Spectral gap of a quantum graph with 13 vertices and 17 wires

The wires are AB, AD, BC, BL, EF, EJ, FI, GH, HJ, IM of length 1; AK, CD, CE, DI, EG, FH, GJ of length 2. The Hamiltonian is −d²/dx², with ψ continuous and outgoing slopes that add up to zero at each vertex, so λ₁ = 0. Bound the gap λ₂. Then enclose the next levels.

Bounds are rounded outwards (lower ones down, upper ones up). Percentages and ratios come from the printed bounds.

Cutting AK, BL or IM disconnects the graph, so rearrangement compares it only with an interval of the same length 24 (Nicaise): λ₂ ≥ π²/576 ≥ 0.0171.

From above, take ψ linear on each wire, with A = 9, B = 8, C = 5, D = 6, E = −5, F = −4, G = −8, H = −7, I = −1, J = −7, K = 11, L = 8, M = −1.

wire | ℓ | ∫ψ′² | ∫ψ | ∫ψ²
AB | 1 | 1 | 17/2 | 217/3
AD | 1 | 9 | 15/2 | 57
AK | 2 | 2 | 20 | 602/3
BC | 1 | 9 | 13/2 | 43
BL | 1 | 0 | 8 | 64
CD | 2 | 1/2 | 11 | 182/3
CE | 2 | 50 | 0 | 50/3
DI | 2 | 49/2 | 5 | 62/3
EF | 1 | 1 | −9/2 | 61/3
EG | 2 | 9/2 | −13 | 86
EJ | 1 | 4 | −6 | 109/3
FH | 2 | 9/2 | −11 | 62
FI | 1 | 9 | −5/2 | 7
GH | 1 | 1 | −15/2 | 169/3
GJ | 2 | 1/2 | −15 | 338/3
HJ | 1 | 0 | −7 | 49
IM | 1 | 0 | −1 | 1
all | 24 | 241/2 | −1 | 2897/3

With its mean removed, λ₂ ≤ (241/2)/(2897/3 − (−1)²/24) = 964/7725 ≤ 0.1248.

On all such functions, ∫ψ′² − 0.12∫ψ² has the diagonal (2.34, 2.88, 1.8, 1.8, 2.76, 2.34, 1.8, 2.34, 2.34, 2.34, 0.42, 0.96, 0.96) and the off-diagonals −1.02 for ℓ = 1 and −0.54 for ℓ = 2. Of its pivots 2.34, 2.44, 1.37, 0.890, 2.46, 1.92, 1.66, 1.48, 1.24, −1.07, 0.172, 0.044, 0.517, one is negative, so these functions' gap exceeds 0.12. The rest of a general ψ vanishes at the vertices, adds its energy without a cross term, and costs at least π²/4. By Cauchy–Schwarz, 1/λ₂ ≤ 1/0.12 + 4/π², so λ₂ ≥ 0.1144. Dividing the wires into equal elements, the same two arguments give:

length | nodes | lower | upper | width/upper | time
1 | 20 | 0.1192 | 0.1208 | 1.3% | 1 ms
1/2 | 44 | 0.11947 | 0.11984 | 0.31% | 3 ms
1/4 | 92 | 0.119524 | 0.119616 | 0.077% | 8 ms
1/8 | 188 | 0.119536 | 0.119560 | 0.020% | 30 ms

On a wire of length ℓ, a solution of energy k² is fixed by its end values, which allows an exact count. The number of levels below k² is Σ⌊kℓ/π⌋ plus the number of negative Gaussian pivots of the vertex matrix with diagonal Σ cot kℓ and off-diagonals −1/sin kℓ.

Here every kℓ is below π, so only the pivots count.

k | pivots, A to M | count
0.34574 | 6.76, 7.04, 3.96, 2.55, 7.07, 5.53, 4.77, 4.25, 3.54, −3.32, 0.475, 0.0095, 0.035 | 1
0.34575 | 6.76, 7.04, 3.96, 2.54, 7.07, 5.53, 4.77, 4.25, 3.54, −3.32, 0.475, 0.0092, −0.019 | 2

The count alone gives 0.1195361 ≤ λ₂ ≤ 0.1195431, and its lower bound is 7.0 times the first one.

The same count encloses the next levels, here beside Friedlander's lower bound (nπ/48)² and the levels ((n − 1)π/24)² of an interval, which are no bound in general.

n | Friedlander | interval | lower | upper
3 | 0.0385 | 0.0685 | 0.3845 | 0.3846
4 | 0.0685 | 0.154 | 0.5074 | 0.5075
5 | 0.107 | 0.274 | 0.9641 | 0.9642
6 | 0.154 | 0.428 | 1.014 | 1.015
7 | 0.209 | 0.617 | 1.236 | 1.237
8 | 0.274 | 0.840 | 1.616 | 1.617
9 | 0.346 | 1.10 | 1.805 | 1.807
10 | 0.428 | 1.39 | 2.467 | 2.468
11 | 0.518 | 1.71 | 2.467 | 2.468
12 | 0.616 | 2.07 | 2.680 | 2.681